Diamagnetism and the Landau bound combined

(a) A particle in the plane has H = Π² + V, where Π = p − A and ħ = 2m = 1. The field curl A is B = 6r + 4, and V = r²/2 − 2/r. Enclose its lowest energy E₀ over all angular momenta.
(b) As in (a), with B = 6r + 6.
(c) As in (a), with B = 6r + 8.

Bounds are rounded outwards (lower ones down, upper ones up). Gaps and percentages come from the rounded numbers as printed.

(a) As [Π₁, Π₂] = iB, Π² − B is a square. By the diamagnetic inequality also Π² ≥ div W − W² for any radial field W, with div W = W′ + W/r. Mixing them in shares θ and 1 − θ gives H ≥ U = V + θB + (1 − θ)(div W − W²).

θ = 0 with W = 2 has
  U = r²/2 − 2/r + (2/r − 4) = r²/2 − 4
  U + 4 = r²/2 ≥ 0
so E₀ ≥ −4.

θ = 1/4 with W = r/2 + 8/3 has
  U = r²/2 − 2/r + (1/4)(6r + 4) + (3/4)(−r²/4 − 8r/3 − 55/9 + 8/(3r)) = 5r²/16 − r/2 − 43/12
  U + 19/5 = 5r²/16 − r/2 + 13/60 = (5/16)(r − 4/5)² + 1/60 ≥ 0
so E₀ ≥ −19/5 = −3.8.

Upper bound. Take A azimuthal, of size 2r² + 2r. Radial states see the potential 4r⁴ + 8r³ + 9r²/2 − 2/r. Take ψ = (1 + 3r)φ with φ = e^(−9r/2), so that ψ′/φ = −27r/2 − 3/2. Averaging over the normalized φ², ⟨rⁿ⁺¹⟩/⟨rⁿ⟩ = (n + 2)/9, so ⟨1/r⟩ = 9, ⟨r⟩ = 2/9, ⟨r²⟩ = 2/27, ⟨r³⟩ = 8/243, ⟨r⁴⟩ = 40/2187, ⟨r⁵⟩ = 80/6561 and ⟨r⁶⟩ = 560/59049. Then
  norm = ⟨9r² + 6r + 1⟩ = 2/3 + 4/3 + 1 = 3
  kinetic = ⟨729r²/4 + 81r/2 + 9/4⟩ = 27/2 + 9 + 9/4 = 99/4
  potential = ⟨36r⁶ + 96r⁵ + 185r⁴/2 + 35r³ + 9r²/2 − 18r − 12 − 2/r⟩ = 2240/6561 + 2560/2187 + 3700/2187 + 280/243 + 1/3 − 4 − 12 − 18 = −192307/6561
and E₀ ≤ (99/4 − 192307/6561)/3 < −1.52.

So −3.80 ≤ E₀ ≤ −1.52, a gap of 26% of ⟨Π²⟩ (8.92). Numerically (uncertified) E₀ ≈ −1.677. On the same scale the lower bounds −4.00 and −3.80 miss it by 26% and 24%, and the upper by 1.8%.

(b) θ = 0 with W = 2 has
  U = r²/2 − 2/r + (2/r − 4) = r²/2 − 4
  U + 4 = r²/2 ≥ 0
so E₀ ≥ −4.

θ = 1/4 with W = r/2 + 8/3 has
  U = r²/2 − 2/r + (1/4)(6r + 6) + (3/4)(−r²/4 − 8r/3 − 55/9 + 8/(3r)) = 5r²/16 − r/2 − 37/12
  U + 10/3 = 5r²/16 − r/2 + 1/4 = (1/4)(r − 1)² + r²/16 ≥ 0
so E₀ ≥ −10/3 > −3.34.

Upper bound. Take A azimuthal, of size 2r² + 3r. Radial states see the potential 4r⁴ + 12r³ + 19r²/2 − 2/r. Take ψ = (1 + 5r)φ with φ = e^(−5r), so that ψ′/φ = −25r. Averaging over the normalized φ², ⟨rⁿ⁺¹⟩/⟨rⁿ⟩ = (n + 2)/10, so ⟨1/r⟩ = 10, ⟨r⟩ = 1/5, ⟨r²⟩ = 3/50, ⟨r³⟩ = 3/125, ⟨r⁴⟩ = 3/250, ⟨r⁵⟩ = 9/1250 and ⟨r⁶⟩ = 63/12500. Then
  norm = ⟨25r² + 10r + 1⟩ = 3/2 + 2 + 1 = 9/2
  kinetic = ⟨625r²⟩ = 75/2
  potential = ⟨100r⁶ + 340r⁵ + 723r⁴/2 + 107r³ + 19r²/2 − 50r − 20 − 2/r⟩ = 63/125 + 306/125 + 2169/500 + 321/125 + 57/100 − 10 − 20 − 20 = −9893/250
and E₀ ≤ (75/2 − 9893/250)/(9/2) = −518/1125 < −0.46.

So −3.34 ≤ E₀ ≤ −0.46, a gap of 27% of ⟨Π²⟩ (10.6). Numerically (uncertified) E₀ ≈ −0.679. On the same scale the lower bounds −4.00 and −3.34 miss it by 31% and 25%, and the upper by 2.1%.

(c) θ = 0 with W = 2 has
  U = r²/2 − 2/r + (2/r − 4) = r²/2 − 4
  U + 4 = r²/2 ≥ 0
so E₀ ≥ −4.

θ = 1/3 with W = r/2 + 3 has
  U = r²/2 − 2/r + (1/3)(6r + 8) + (2/3)(−r²/4 − 3r − 8 + 3/r) = r²/3 − 8/3
  U + 8/3 = r²/3 ≥ 0
so E₀ ≥ −8/3 > −2.67.

Upper bound. Take A azimuthal, of size 2r² + 4r. Radial states see the potential 4r⁴ + 16r³ + 33r²/2 − 2/r. Take ψ = (1 + 3r)φ with φ = e^(−5r), so that ψ′/φ = −15r − 2. Averaging over the normalized φ², ⟨rⁿ⁺¹⟩/⟨rⁿ⟩ = (n + 2)/10, so ⟨1/r⟩ = 10, ⟨r⟩ = 1/5, ⟨r²⟩ = 3/50, ⟨r³⟩ = 3/125, ⟨r⁴⟩ = 3/250, ⟨r⁵⟩ = 9/1250 and ⟨r⁶⟩ = 63/12500. Then
  norm = ⟨9r² + 6r + 1⟩ = 27/50 + 6/5 + 1 = 137/50
  kinetic = ⟨225r² + 60r + 4⟩ = 27/2 + 12 + 4 = 59/2
  potential = ⟨36r⁶ + 168r⁵ + 497r⁴/2 + 115r³ + 33r²/2 − 18r − 12 − 2/r⟩ = 567/3125 + 756/625 + 1491/500 + 69/25 + 99/100 − 18/5 − 12 − 20 = −171731/6250
and E₀ ≤ (59/2 − 171731/6250)/(137/50) = 12644/17125 < 0.74.

So −2.67 ≤ E₀ ≤ 0.74, a gap of 28% of ⟨Π²⟩ (12.3). Numerically (uncertified) E₀ ≈ 0.422. On the same scale the lower bounds −4.00 and −2.67 miss it by 36% and 25%, and the upper by 2.6%.